Seven strictly correlated electrons in a dome-shaped dot with a dome-shaped core

In the continuous plane, seven electrons have a density ρ that is the sum of a part ∝ √(1 − r²/4) for r < 2, holding 2, and a part ∝ √(1 − r²/36) for r < 6, holding 5. Pairs at distance d repel with w = 1/d. V is the least mean repulsion of any plan, a joint distribution of the 7 positions with density ρ.

Bounds on V are rounded outwards (lower ones down, upper ones up), and percentages come from the printed numbers unless stated otherwise.

A first bound uses only ∫r²ρ = 2·1.6 + 5·14.4 = 75.2. As Σ_{i<j} d² = 7Σ|r_i|² − |Σr_i|², the mean d² of the 21 pairs is at most (1/3)·75.2 ≈ 25.1, and since w is falling and convex in d², V is at least 21 times w at that d²: V ≥ 4.19.

Upper bounds. The mean number N(r) within r is 1, 2, … at r = 1.05, 1.56, 2.23, 3.22, 4.06, 4.87. Cut ρ into 1400 thin annuli of equal weight, deal them into 200 equally likely configurations, optimize each one's angles and rotate it at random. Placing electrons at N(r) = t, 1 + t, 2 + t, … for 0 < t < 1 gives V ≤ 5.4652, the zigzag t, 2 − t, 2 + t, 4 − t, 4 + t, … gives 5.4252, and annealing the deal gives 5.4158 (4 s).

Lower bounds. Suppose w ≥ g = u(r) + u(r′) + Σ_{l≤L} K_l(r, r′) cos lθ at all radii and mutual angles θ, where each kernel K_l is positive semidefinite. Summed over all pairs and self-pairs, its term is a sum of squared multipole moments, which average at least those of ρ (zero for l > 0). So V ≥ 6∫ρu + ½∬ρρK₀ − ½Σ∫ρK_l(r, r). A semidefinite program finds g in 18 radial splines, and interval arithmetic checks it everywhere, lowering it slightly where needed. Gaps to the best plan are relative to its repulsion:
L | unknowns | V ≥ | gap | time | g at r = r′ = 2.8
0 | 171 | 4.3313 | 20% | 6 s | 0.179
1 | 342 | 5.2032 | 3.9% | 6 s | 0.248 + 0.090 cos θ
2 | 513 | 5.3761 | 0.73% | 6 s | 0.284 + 0.138 cos θ + 0.032 cos 2θ
3 | 684 | 5.4014 | 0.27% | 7 s | 0.300 + 0.162 cos θ + 0.049 cos 2θ + 0.010 cos 3θ
4 | 855 | 5.4018 | 0.26% | 6 s | 0.301 + 0.163 cos θ + 0.049 cos 2θ + 0.011 cos 3θ
Terms of g under 0.0005 in size are left out.

So 5.4018 ≤ V ≤ 5.4158. What follows is uncertified. In the best plan, multipole fluctuations account for 3% of the unrounded gap (l = 0), 28% (l = 1), 4% (l = 2) and 2% (l = 4). The rest is any other l, w − g on the plan's pairs, and discretization.

The bound's derivative approximates the Kantorovich potential v = δV/δρ; a trap −v would balance the repulsion. The last three columns are averages over the best plan, for an electron at r and for the count within r:
r | N(r) | ρ | v − v(5.6) | r² × outward force | distance to nearest neighbour | count's variance
0.46 | 0.20 | 0.30 | 1.56 | 0.04 | 2.0 | 0.16
0.8 | 0.59 | 0.28 | 1.47 | 0.20 | 2.0 | 0.24
1.2 | 1.27 | 0.26 | 1.32 | 0.55 | 2.0 | 0.20
1.5 | 1.88 | 0.22 | 1.20 | 0.93 | 2.0 | 0.34
1.8 | 2.49 | 0.17 | 1.08 | 1.36 | 2.1 | 0.33
2.4 | 3.15 | 0.061 | 0.833 | 2.23 | 2.3 | 0.13
3.1 | 3.86 | 0.057 | 0.584 | 3.18 | 2.7 | 0.33
3.6 | 4.44 | 0.053 | 0.433 | 3.73 | 3.0 | 0.33
4.1 | 5.05 | 0.048 | 0.302 | 4.18 | 3.3 | 0.12
4.7 | 5.80 | 0.041 | 0.166 | 4.60 | 3.7 | 0.77
5.2 | 6.38 | 0.033 | 0.0695 | 4.86 | 4.1 | 0.62
5.6 | 6.77 | 0.024 | 0 | 5.05 | 4.5 | 0.29

How closely the rounded series for g follow w at r = r′ = 2.8:
θ | w | L = 1 | L = 2 | L = 4
15° | 1.368 | 0.335 | 0.445 | 0.509
30° | 0.690 | 0.326 | 0.420 | 0.467
45° | 0.467 | 0.312 | 0.382 | 0.408
60° | 0.357 | 0.293 | 0.337 | 0.347
75° | 0.293 | 0.271 | 0.292 | 0.293
90° | 0.253 | 0.248 | 0.252 | 0.252
105° | 0.225 | 0.225 | 0.221 | 0.224
120° | 0.206 | 0.203 | 0.199 | 0.206
150° | 0.185 | 0.170 | 0.180 | 0.184
180° | 0.179 | 0.158 | 0.178 | 0.176

Each program's dual is a relaxed pair distribution. In any plan 7 + 2⟨Σ_{i<j} cos lθ⟩ is a mean square, but these distributions need to keep it nonnegative only for l ≤ L:
l | L = 1 | L = 2 | L = 4 | plan
1 | 0.4 | 0.1 | 0.05 | 0.03
2 | −29 | 1.9 | 1.4 | 0.8
3 | 23 | −15 | 2.3 | 2.4
4 | 30 | 25 | 2.5 | 5
5 | −10 | 0.2 | 19 | 7
6 | −2.9 | 18 | 1.0 | 5

Some of the plan's configurations, as radii and angles from the outermost, with their repulsion before rounding:
5.6 at 0°, 5.5 at 97°, 3.1 at 229°, 2.2 at 149°, 2.2 at 308°, 1.6 at 49°, 0.33 at 228°: repulsion 5.34
5.4 at 0°, 5.0 at 92°, 3.4 at 240°, 2.6 at 157°, 1.9 at 316°, 1.4 at 56°, 0.57 at 212°: repulsion 5.38
5.2 at 0°, 4.2 at 82°, 4.0 at 225°, 2.3 at 147°, 2.3 at 304°, 1.2 at 40°, 0.73 at 222°: repulsion 5.44
4.7 at 0°, 4.0 at 179°, 3.6 at 254°, 3.5 at 103°, 1.4 at 308°, 1.4 at 49°, 0.87 at 180°: repulsion 5.50
4.3 at 0°, 4.2 at 81°, 4.2 at 197°, 3.1 at 288°, 1.7 at 132°, 1.0 at 20°, 1.0 at 234°: repulsion 5.48